Bounds on the magnetization curve of the mixed-spin (1, 1/2) Heisenberg antiferromagnet on the triangle-decorated lonsdaleite lattice, J = (1, 2/3, 1/3, 1/2)

Spins 1 (A sites) and 1/2 (B and C sites) sit on the infinite lonsdaleite lattice with an extra site joined to both ends of every bond. Its 3D cell has twelve sites (A1 to A4, B1 to B6, C1, C2), and A4(−1,0,0) is A4 shifted by (−1,0,0) cells. Each cell's 24 bonds form four symmetry classes:
class 1, J₁ = 1: A1–A4, A1–A4(−1,0,0), A1–A4(0,1,0), A2–A3, A2–A3(−1,0,0), A2–A3(0,1,0) (original bonds, making sheets)
class 2, J₂ = 2/3: A1–B1, A1–B2, A1–B5, A2–B3, A2–B4, A2–B6, A3–B3, A3–B4(0,−1,0), A3–B6(1,0,0), A4–B1(0,−1,0), A4–B2, A4–B5(1,0,0) (making sheets)
class 3, J₃ = 1/3: A1–A2, A3–A4(0,0,1) (original bonds, making dimers)
class 4, J₄ = 1/2: A1–C1, A2–C1, A3–C2, A4–C2(0,0,−1) (making three-site paths)
H = Σ J Sᵢ·Sⱼ − h Σ Sᶻᵢ counts each bond once, with ħ = 1. Bound the ground-state energy per site e at every h ≥ 0, and the field h* at which all spins become polarized.

Decimal bounds and ranges are rounded outwards (lower ends down, upper ends up), the cone's coefficient of sin²θ up and its highest h down. Gaps and the trial energy's size come from the rounded bounds.

Let c₁, c₂, c₃, c₄ be the mean of ⟨S·S⟩ over each class, and m that of ⟨Sᶻ⟩, which by site letter is m = (1/3)m(A) + (1/2)m(B) + (1/6)m(C). Then e = (1/2)c₁ + (2/3)c₂ + (1/18)c₃ + (1/6)c₄ − hm. A piece with total spin T has Tᶻ ≤ T, so any rising line under its levels, plotted against T, is an operator inequality in Tᶻ. Averaged over the piece's symmetry copies, it holds for these means in any state. S₁, S₂, … are a piece's spins as listed, and a sum of spins shares its letter with its quantum number.

The bond A1–A4 has levels −2, −1, 1 at T = 0, 1, 2, so c₁ ≥ max[−2, 2m(A) − 2, 4m(A) − 3].
The bond B1–A1 has levels −1, 1/2 at T = 1/2, 3/2, so c₂ ≥ max[−1, (3/2)m(A) + (3/2)m(B) − 7/4].
The bond A1–A2 likewise gives c₃ ≥ max[−2, 2m(A) − 2, 4m(A) − 3].
The bond C1–A1 likewise gives c₄ ≥ max[−1, (3/2)m(A) + (3/2)m(C) − 7/4].
(a) On the triangle {B2, A1, A4}, T = S₁+S₂+S₃ gives S₁·S₂ + S₁·S₃ + S₂·S₃ = (1/2)T(T+1) − 19/8. Its lowest level for each T is −2, −1/2, 2 at T = 1/2, 3/2, 5/2, and Tᶻ averages to 2m(A) + m(B). So
  c₁ + 2c₂ ≥ max[−2, 3m(A) + (3/2)m(B) − 11/4, 5m(A) + (5/2)m(B) − 17/4].
(b) The triangle {C1, A1, A2} has the levels of (a), and Tᶻ averages to 2m(A) + m(C). So
  c₃ + 2c₄ ≥ max[−2, 3m(A) + (3/2)m(C) − 11/4, 5m(A) + (5/2)m(C) − 17/4].
(c) On the three-arm star {A1, A4, A4(−1,0,0), A4(0,1,0)}, K = S₂+S₃+S₄ and T = S₁+K give S₁·K = (1/2)T(T+1) − (1/2)K(K+1) − 1. Its lowest level for each T is −2, −3, −4, −1, 3 at T = 0, 1, 2, 3, 4, and Tᶻ averages to 4m(A). So
  3c₁ ≥ max[−4, 12m(A) − 10, 16m(A) − 13].

Minimizing e under these, with c₁ ≤ 1, c₂ ≤ 1/2, c₃ ≤ 1, c₄ ≤ 1/2, |m(A)| ≤ 1, |m(B)| ≤ 1/2 and |m(C)| ≤ 1/2, gives a broken line:
h | optimal c₁, c₂, c₃, c₄ | optimal m(A), m(B), m(C) | e ≥
0 to 15/4 | −4/3, −1/3, 0, −1 | 0, 1/2, 1/2 | −19/18 − (1/3)h
15/4 to 19/4 | −4/3, 1/6, 0, −1/2 | 1/3, 1/2, 1/2 | −23/36 − (4/9)h
19/4 to 97/12 | −1, 1/4, 0, −1/4 | 1/2, 1/2, 1/2 | −3/8 − (1/2)h
above 97/12 | 1, 1/2, 1, 1/2 | 1, 1/2, 1/2 | 35/36 − (2/3)h
As e is concave in h, and its slope is at least −2/3, only the corners need proof, each by a positive combination of the inequalities:
  h = 0: e = (1/18)c₄ + (1/3)(c₁ + 2c₂) + (1/18)(c₃ + 2c₄) + (1/6)c₁ ≥ −1/18 − 2/3 − 1/9 − 2/9 = −19/18
  h = 15/4: e = (11/8)(−m(B)) + (11/24)(−m(C)) + (1/36)(2c₄ − 3m(A) − 3m(C)) + (1/6)(2c₁ + 4c₂ − 6m(A) − 3m(B)) + (1/36)(2c₃ + 4c₄ − 6m(A) − 3m(C)) + (1/6)c₁ ≥ −11/16 − 11/48 − 7/72 − 11/12 − 11/72 − 2/9 = −83/36
  h = 19/4: e = (15/8)(−m(B)) + (5/8)(−m(C)) + (1/6)(c₁ − 2m(A)) + (1/36)(2c₄ − 3m(A) − 3m(C)) + (1/6)(2c₁ + 4c₂ − 6m(A) − 3m(B)) + (1/36)(2c₃ + 4c₄ − 6m(A) − 3m(C)) ≥ −15/16 − 5/16 − 1/3 − 7/72 − 11/12 − 11/72 = −11/4
  h = 97/12: e = (77/24)(−m(B)) + (9/8)(−m(C)) + (1/6)(c₁ − 4m(A)) + (1/36)(2c₄ − 3m(A) − 3m(C)) + (1/6)(2c₁ + 4c₂ − 10m(A) − 5m(B)) + (1/36)(2c₃ + 4c₄ − 10m(A) − 5m(C)) ≥ −77/48 − 9/16 − 1/2 − 7/72 − 17/12 − 17/72 = −53/12

Trial states give upper bounds. In the cone state the spins have azimuth 0° at A1, 135° at A2, 295° at A3, 160° at A4, 260° at B1, 260° at B2, 35° at B3, 35° at B4, 100° at B5, 235° at B6, 245° at C1, 45° at C2, advancing by 320°, 0° and 0° per cell along the axes, and one polar angle θ. So e ≤ −0.5988 sin²θ + (35/36) cos²θ − (2/3)h cos θ, which is least at cos θ ≈ 0.2122 h, up to 1.
State 1 has A1 and A3 down and the rest up: c₁ = −1, c₂ = 0, c₃ = −1, c₄ = 0 and m = 1/3, so e ≤ −5/9 − (1/3)h.
State 2 has all spins up: c₁ = 1, c₂ = 1/2, c₃ = 1, c₄ = 1/2 and m = 2/3, so e ≤ 35/36 − (2/3)h.

The pieces are added one at a time below. Gaps are relative to 0.598, the size of the trial energy at h = 0. The last column is what the inequalities allow once e is at most the trial energy, before that is rounded.
h | e ≥ from bonds | with (a) | with (b) | with (c) | e ≤ | gap | m over its saturated value
0 | −1.945 | −1.278 | −1.167 | −1.056 | −0.598 (cone) | 77% | ≤ 0.68
2 | −2.612 | −1.945 | −1.834 | −1.723 | −1.222 (state 1) | 84% | 0.12 to 0.79
4 | −3.278 | −2.612 | −2.500 | −2.417 | −1.888 (state 1) | 88% | 0.31 to 0.93
6 | −3.945 | −3.431 | −3.375 | −3.375 | −3.027 (state 2) | 58% | 0.49 to 1.00
8 | −4.764 | −4.431 | −4.375 | −4.375 | −4.361 (state 2) | 2.3% | 0.74 to 1.00

Above h = 97/12 the lower bound equals the polarized state's energy, so h* ≤ 97/12. The cone is lower than that state up to h = 4.713. Small tilts εu, with u = 1, −1, 1, −1, 0, 0, 0, 0, 0, 0, 0, 0 on A1, A2, A3, A4, B1, B2, B3, B4, B5, B6, C1, C2, do better. As Σ(uᵢ − uⱼ)² is 24, 12, 8 and 4 by class, they change a cell's energy by ε²/2 times hΣSᵢuᵢ² − ΣJSᵢSⱼ(uᵢ − uⱼ)² = 4h − 95/3, which is negative for h < 95/12. So 7.916 ≤ h* ≤ 8.084.